Extended Bose–Hubbard model on the triangular lattice at fixed chemical potential: moment bootstrap

Each site of the infinite triangular lattice holds any number of bosons, n = b†b. A site has 6 neighbours.
H = −Σ_⟨ij⟩ (b_i†b_j + h.c.) + 2 Σ_⟨ij⟩ n_i n_j + 20 Σ n_i(n_i − 1) − 35 Σ n_i.
Bound e, the lowest energy per site over all particle numbers.

Bounds and proved ranges are rounded outwards (lower ends down, upper ends up). Gaps come from the rounded bounds.

For a first lower bound, dropping (b_i − b_j)†(b_i − b_j) ≥ 0 and n_i n_j ≥ 0 from every bond leaves 20n(n − 1) − 41n on each site. For n = 0, 1, 2, … this convex function starts 0, −41, −42, −3, 76, so e ≥ −42.

Trial states give the upper bounds −29 from mean-field theory, which has n = 1; −29.144 from a product of clusters of 4 sites. A pair gas starts from n = 1 everywhere, with energy −29. Exciting a bond to the normalized first-order correction to its two sites costs Δ = 38, with matrix element τ = 2. Let ψ be the square root of a distribution that excites disjoint bonds with weight y² each, y = 0.051. As ψ ≥ 0 and no off-diagonal element of H is positive, other hops can be dropped, and a bond that is excited with probability w adds at most w(Δ − 2τ/y). The monomer–dimer recursion gives w ≥ 0.002529. With 3 bonds per site that adds at most −0.306, so e ≤ −29.306.

The bootstrap works with the moments of a large periodic lattice's ground state, which stays a ground state when averaged over the space group, complex conjugation and the global phase. Let 1 be a neighbour of site 0, and average over the choices. Then
e = −35⟨n⟩ + 20⟨b†²b²⟩ − 6⟨b₀†b₁⟩ + 6⟨n₀n₁⟩.
Minimizing this under constraints that the ground state obeys gives a lower bound. For any operators O, the matrix ⟨O†O′⟩ is positive (positivity), and ⟨[H, O]⟩ = 0 (stationarity). As no O can lower the energy, the matrix G(O, O′) = ½⟨O†[H, O′] + O′†[H, O]⟩ is positive too (stability). For example,
G(b, b) = 35⟨n⟩ − 40⟨b†²b²⟩ + 6⟨b₀†b₁⟩ − 12⟨n₀n₁⟩
G(b†, b†) = −35 + 57⟨n⟩ + 40⟨b†²b²⟩ − 6⟨b₀†b₁⟩ + 12⟨n₀n₁⟩
G(n, n) = 6⟨b₀†b₁⟩
G(b², b²) = 30⟨b†²b²⟩ − 80⟨b†³b³⟩ + 12⟨b₀†²b₀b₁⟩ − 24⟨b₀†²b₁†b₀²b₁⟩
G(b†b², b†b²) = −5⟨b†²b²⟩ − 85⟨b†³b³⟩ − 40⟨b†⁴b⁴⟩ + 12⟨b₀†²b₀b₁⟩ − 12⟨b₀†²b₁†b₀²b₁⟩ + 6⟨b₀†³b₀²b₁⟩ − 12⟨b₀†³b₁†b₀³b₁⟩
G(b†², b†²) = −60 + 408⟨n⟩ + 450⟨b†²b²⟩ + 80⟨b†³b³⟩ − 24⟨b₀†b₁⟩ + 96⟨n₀n₁⟩ − 12⟨b₀†²b₀b₁⟩ + 24⟨b₀†²b₁†b₀²b₁⟩
G(b, b†b²) = −5⟨b†²b²⟩ − 40⟨b†³b³⟩ + 6⟨b₀†²b₀b₁⟩ − 12⟨b₀†²b₁†b₀²b₁⟩

The first rung is positivity for the operators 1, b₀², b₀³, and b, b† and n on site 0 and its 6 neighbours. Later rungs add stationarity and stability, which grow with the moments in use, and these groups of operators with their adjoints (not counting any that the first rung has):
hops (12 operators): b_i†b_j, n_j on bonds at site 0
far (24 operators): b within two steps
cubics (62 operators): b_i, n_i b_i, n_i b_j, b_i†b_j² on the hops' bonds
pairs (25 operators): b_i², b_i b_j there
quartics (37 operators): b_i†²b_i², b_i†²b_i b_j, n_i n_j there
integers: ⟨O†(n₀ − m)(n₀ − m − 1)O′⟩ is positive, for m = 0…3 and O of degree 2 or less
Each dual certificate is checked in interval arithmetic. Its residual is controlled by a priori bounds ⟨b†ᵏbᵏ⟩ ≤ 2.1, 2.1, 1.3, 0.39, … for k = 1, 2, …, which follow from G(bᵏ, bᵏ) ≥ 0.

Each row keeps the earlier constraints. Where there was a choice, the first column shows the gap that each candidate would leave, and the best was taken. Gaps to −29.306 are relative to the size of the best trial state's retained hopping energy, which is 0.595.
gap if added | added | moments | largest matrix | e ≥ | gap | seconds (other candidates excluded)
– | first rung | 9 | 8 | −35.779 | 1088% | 0.02
– | stationarity and stability | 24 | 8 | −35.779 | 1088% | 0.02
hops 178%, far 1088%, cubics 205%, pairs 1088%, quartics 957%, integers 862% | hops | 82 | 20 | −30.364 | 178% | 0.05
far 178%, cubics 121%, pairs 153%, quartics 48%, integers 158% | quartics | 206 | 57 | −29.591 | 48% | 0.3
far 48%, cubics 41%, pairs 48%, integers 45% | cubics | 591 | 57 | −29.552 | 41% | 2
far 32%, pairs 41%, integers 40% | far | 858 | 57 | −29.497 | 32% | 5
pairs 32%, integers 29% | integers | 858 | 57 | −29.481 | 29% | 5
– | pairs | 859 | 57 | −29.481 | 29% | 4
The last rung has 41 stationarity equations. Its gap is 150% without stability, 44% without cubics, 40% without far, 40% without quartics, 35% without hops, 32% without integers, 30% without stationarity and still 29% without pairs.

Some optimal moments of the first and last rungs follow. They are uncertified, and quantities at an optimum use their unrounded values. Extremizing a moment on the last rung, with the energy held below the best trial state's, proves a range for it. A dash marks a first-rung moment that isn't in e.
moment | first rung | last rung | proved range
⟨n⟩ | 1.173 | 1.010 | 0.988 to 1.057
⟨b†²b²⟩ | 0.20 | 0.06 | 0.01 to 0.16
⟨b₀†b₁⟩ | 1.17 | 0.22 | 0.09 to 0.36
⟨n₀n₁⟩ | 1.38 | 1.01 | 0.96 to 1.11
⟨b†³b³⟩ | – | 0.0001 | −0.0001 to 0.0024
At the last optimum, G(b, b†b²)² ≤ G(b, b) G(b†b², b†b²) reads 0.0817² ≤ 22.3 × 0.692. The bounds leave open whether the density is exactly 1. In all, −29.481 ≤ e ≤ −29.306. Fitted to the last rung's moments, the operator A ≈ b₀ + 12.1n₀b₀ − 0.49 Σ_j b_j − 0.0091n₀ Σ_j b_j − 1.26 Σ_j n_j b_j has ⟨A†A⟩ = 0.063 before rounding, against 1.0 for its first term alone, so its square is a nearly tight constraint.

With stationarity, stability, hops, quartics and cubics added, at other chemical potentials:
coefficient of Σ n | e ≥ | trial state's e | ⟨n⟩
−15 | −10.19 | −9.58 | 0.67 to 1.00
−25 | −19.62 | −19.30 | 0.922 to 1.021
−45 | −40.63 | −39.87 | 1.04 to 1.41
−55 | −54.32 | −53.15 | 1.27 to 1.68